Two-sided Dirac bounds for a muon bound to a uniformly charged Th nucleus

In the continuum in three dimensions (ħ = c = 1, unit mass), the radial Dirac equations are G′ + κG/r = (1 + E − V)F and F′ − κF/r = (1 − E + V)G, with V = −0.657(3 − r²/16)/8 for r < 4 and −0.657/r beyond. This models a fixed nucleus with Z = 90, with rounded parameters and no other forces, and mc² is taken as 105.7 MeV. Bound the lowest level above −1 for κ = −3 (3d5/2), κ = 2 (3d3/2) and κ = −4 (4f7/2). Errors are relative to the binding energy 1 − E.

Bounds are rounded outwards (lower ones down, upper ones up). Errors come from the printed numbers.

Eliminating F shows that Q = ∫[(G′ + κG/r)²/(1 + E − V) + (1 − E + V)G²] dr vanishes on an eigenfunction. Its denominator is positive for E > −1, as V ≤ 0. Completing the square with any guess y(r) for −F/G gives Q ≥ ∫(1 + y²)(L − E)G² dr, where L = V + (1 − y² + y′ − 2κy/r)/(1 + y²). So E ≥ inf L. Since Q falls as E rises, any G with Q < 0 at a trial energy under 1 puts a level below it (Talman's minimax). Averages are taken in G². From a simple start, and with coefficients from convex optimization, each step adds the term that does best and can be rounded and proved in interval arithmetic, with near ties going to the shorter formula. A few of the others, picked by rank, are compared with it, using unrounded and uncertified optima. The tables give L at a few radii, the lower bound's error, and the time to round and prove it. Errors are measured from the middle of a validated node count's interval.

Take κ = −3 (3d5/2). As V ≥ −0.657/r, E ≥ √(1 − (0.657/3)²) ≥ 0.975724 (0.14%).
1. With y = 0.11085, y′ + 6y/r = 0.6651/r and L ≥ 0.975722, tightest at r = ∞.
A node count gives 0.97575852 < E < 0.97575853.
step | L(5) | L(9.7) | L(15) | L(22) | L(30) | error | time
1 | 0.975728 | 0.975726 | 0.975725 | 0.975724 | 0.975724 | 0.15% | 20 ms
G = r³ e^(−0.22r) has ⟨V⟩ ≈ −0.048150109 and ⟨0.22²/(1.9757666 − V)⟩ ≈ 0.023916618, whose sum is below −0.0242334, so E ≤ 0.9757666 (0.033%). G = r^2.99 e^(−0.223r) has ⟨V⟩ ≈ −0.048966793 and ⟨(0.01/r + 0.223)²/(1.9757607 − V)⟩ ≈ 0.024727452, whose sum is below −0.0242393, so E ≤ 0.9757607 (0.0090%). The Schrödinger equation gives about 0.976046, rest mass included, which these bounds exclude even without the node count.

Take κ = 2 (3d3/2).
1. With y = −2.25/r + 0.1, y′ − 4y/r = 11.25/r² − 0.4/r and L ≥ 0.97444, tightest at r ≈ 13.
2. Adding r/(25 + r²) removes 91% of the error. That gain would be 96% as large with r/(0.5 + r). With y = −2.207/r + 0.1107 − 0.2416r/(25 + r²), y′ − 4y/r = 11.035/r² − 0.4428/r + 1.208(15 + r²)/(25 + r²)² and L ≥ 0.975125, tightest at r ≈ 17.
A node count gives 0.97518995 < E < 0.97518996.
step | L(5) | L(9.2) | L(14) | L(21) | L(30) | error | time
1 | 0.97996 | 0.97525 | 0.97445 | 0.97507 | 0.97602 | 3.0% | 0.1 s
2 | 0.975460 | 0.975126 | 0.975128 | 0.975132 | 0.975179 | 0.26% | 0.2 s
G = r³ e^(−0.23r) has ⟨V⟩ ≈ −0.050331217 and ⟨(5/r − 0.23)²/(1.9751992 − V)⟩ ≈ 0.025530349, whose sum is below −0.0248008, so E ≤ 0.9751992 (0.037%). G = r^2.91 e^(−0.224r) has ⟨V⟩ ≈ −0.050527482 and ⟨(4.91/r − 0.224)²/(1.9751946 − V)⟩ ≈ 0.025722051, whose sum is below −0.0248054, so E ≤ 0.9751946 (0.019%).

Take κ = −4 (4f7/2). As V ≥ −0.657/r, E ≥ √(1 − (0.657/4)²) ≥ 0.986418743 (0.00063%).
1. With y = 0.0826865, y′ + 8y/r = 0.661492/r and L ≥ 0.986418741, tightest at r = ∞.
A node count gives 0.986418828 < E < 0.986418830.
step | L(10) | L(18) | L(26) | L(36) | L(50) | error | time
1 | 0.986418747 | 0.986418744 | 0.986418743 | 0.986418743 | 0.986418742 | 0.00065% | 20 ms
G = r⁴ e^(−0.17r) has ⟨V⟩ ≈ −0.027922408 and ⟨0.17²/(1.9864251 − V)⟩ ≈ 0.014347468, whose sum is below −0.0135749, so E ≤ 0.9864251 (0.046%). G = r^3.95 e^(−0.164r) has ⟨V⟩ ≈ −0.0272778886 and ⟨(0.05/r + 0.164)²/(1.986419 − V)⟩ ≈ 0.0136968108, whose sum is below −0.013581, so E ≤ 0.986419 (0.0013%).

Without the node counts, the best bounds above put E(2) − E(−3) between −0.068 and −0.055 MeV, which fixes the sign of this spin–orbit splitting, and E(−4) − E(2) between 1.1863 and 1.1938 MeV.